Stability against breakup of charges (+2, +2, −1, −2) of masses (∞, 3, 1, 1)

Four point charges move in continuous three-dimensional space, with H = Σ pᵢ²/2mᵢ + Σᵢ<ⱼ qᵢqⱼ/rᵢⱼ and ħ = 1. Particles 1 to 4 have charges +2, +2, −1, −2 and masses ∞, 3, 1, 1. E is the bottom of the spectrum. Labels such as 13 name groups of particles. Is there a bound state, and by how much?

All bounds are rounded outwards (lower ones down, upper ones up), with T and the required −V rounded up. Percentages come from the printed numbers and, except the first trial function's, are rounded down.

By the HVZ theorem the continuum starts at the lowest breakup into two fragments. A trial energy proves binding only against lower bounds on those. A fragment with no attraction counts as 0, and a pair with attraction −g/r and ν = 1/mᵢ + 1/mⱼ has −g²/(2ν). Triples are bounded below by a verified local energy (Barta) or by their pairs. Upper bounds come from Gaussians or from their own breakups. Rounded outwards:
13: g = 2, ν = 1, energy −2
14: g = 4, ν = 1, energy −8
23: g = 2, ν = 4/3, energy −1.5
24: g = 4, ν = 4/3, energy −6
123: [−2.0042, −2.0000], not shown to be below its pair 13
124: [−8.0791, −8.0456], at least 0.57% below its pair 14
134: [−8.0123, −8.0000], not shown to be below its pair 14
234: [−6.0143, −6.0000], not shown to be below its pair 24

The breakups are:
fragments | their charges | energy
14 + 23 | 0, +1 | −9.5
124 + 3 | +2, −1 | [−8.0791, −8.0456]
13 + 24 | +1, 0 | −8
134 + 2 | −1, +2 | [−8.0123, −8.0000]
234 + 1 | −1, +2 | [−6.0143, −6.0000]
123 + 4 | +3, −2 | [−2.0042, −2.0000]
12 + 34 | +4, −3 | 0
The lowest is 14 + 23.

A first trial function is exp(−Σ aᵢⱼrᵢⱼ²), with a₁₃ = 0.0086, a₁₄ = 4.5, a₂₃ = 0.63, a₂₄ = 0.017 and the rest zero. Its kinetic energy is (3/2)Σaν ≈ (3/2)(0.0086 × 1 + 4.5 × 1 + 0.63 × 4/3 + 0.017 × 4/3) ≈ 8.06. Each ⟨1/r⟩ is √(8/(πΩ)), where Ω is the pair's resistance in a network of conductances aᵢⱼ: Ω₁₂ = 39.34, Ω₁₃ = 39.85, Ω₁₄ = 0.2219, Ω₂₃ = 1.573, Ω₂₄ = 39.26, Ω₃₄ = 39.78. The potential energy is 4 × 0.2544 − 2 × 0.2528 − 4 × 3.388 − 2 × 1.272 − 4 × 0.2547 + 2 × 0.2530 ≈ −16.10. The total, about −8.04, is 15% short of −9.5000.

Sums of such Gaussians, with every aᵢⱼ locally optimized as a random search adds terms, under a growing cap on their widths, give in ball arithmetic the upper bounds U. Margins are relative, and rounded down.
Gaussians | U | margin below −9.5000 | seconds
1 | −8.05 | −15.3% | 0.09
3 | −9.20 | −3.16% | 0.4
8 | −9.47 | −0.316% | 1
20 | −9.4981 | −0.0200% | 2.4
60 | −9.6673 | 1.76% | 5.3
200 | −9.6741 | 1.83% | 17

U first passes −9.5000 with 60 Gaussians. The system is bound, by at least 0.174. A separate splitting of H into triples gives E ≥ −10.546, so the binding energy is at most 1.05.

In the last trial state (⟨1/r⟩ is rounded so as to raise the energy, and ⟨r⟩ is uncertified):
pairs | qᵢqⱼ | ⟨1/r⟩ | ⟨r⟩ | ⟨r⟩ of the pair alone
12 | +4 | 1.2361 | 1.01 | –
13 | −2 | 1.2790 | 1.15 | 0.750
14 | −4 | 3.6415 | 0.427 | 0.375
23 | −2 | 1.4558 | 1.00 | 1.00
24 | −4 | 1.6151 | 0.967 | 0.500
34 | +2 | 1.1022 | 1.23 | –
Its potential energy is thus V ≤ −19.347, and its kinetic energy is found to be T ≤ 2.3706/m₂ + 1.3320/m₃ + 7.5521/m₄. For other masses the same state, best dilated, gives E ≤ −V²/(4T). That proves binding if it's below each breakup whose fragments don't have opposite charges, since a 1/r tail binds any that do. For example:
change | T | E ≤ | those breakups ≥ | verdict
m₂ × 0.5 | 10.465 | −8.941 | −9.200 (14 + 23) | undecided
m₂ × 0.9 | 9.7621 | −9.585 | −9.460 (14 + 23) | bound
m₂ × 1.1 | 9.6025 | −9.745 | −9.535 (14 + 23) | bound
m₂ × 2 | 9.2792 | −10.084 | −9.715 (14 + 23) | bound
m₃ × 0.5 | 11.007 | −8.501 | −8.858 (14 + 23) | undecided
m₃ × 0.9 | 9.8223 | −9.526 | −9.385 (14 + 23) | bound
m₃ × 1.1 | 9.5533 | −9.795 | −9.610 (14 + 23) | bound
m₃ × 2 | 9.0083 | −10.387 | −10.400 (14 + 23) | undecided
m₄ × 0.5 | 17.227 | −5.431 | −5.500 (14 + 23) | undecided
m₄ × 0.9 | 10.514 | −8.900 | −8.700 (14 + 23) | bound
m₄ × 1.1 | 8.9878 | −10.411 | −10.300 (14 + 23) | bound
m₄ × 2 | 5.8983 | −15.865 | −17.500 (14 + 23) | undecided
At the original masses it's enough that −V ≥ 19.174 > √(4 × 9.6743 × 9.5000). The repulsions add up to at most 7.149 and can only raise thresholds, so they could all be 2.4% stronger.

Suppose that only one level of the trial state's symmetry lay below ρ = −9.5000, which isn't proved. With the state's variance of 3.74 and ρ − U ≥ 0.174, Temple's inequality would give E ≥ −9.67418 − 3.74/0.174 ≥ −31.2, no better than −10.546. A further calculation, which weights the residual by the inverse kinetic energy (Lehmann and Goerisch), would give −9.7122. Without the hypothesis, this shows only that some level lies between that value and ρ.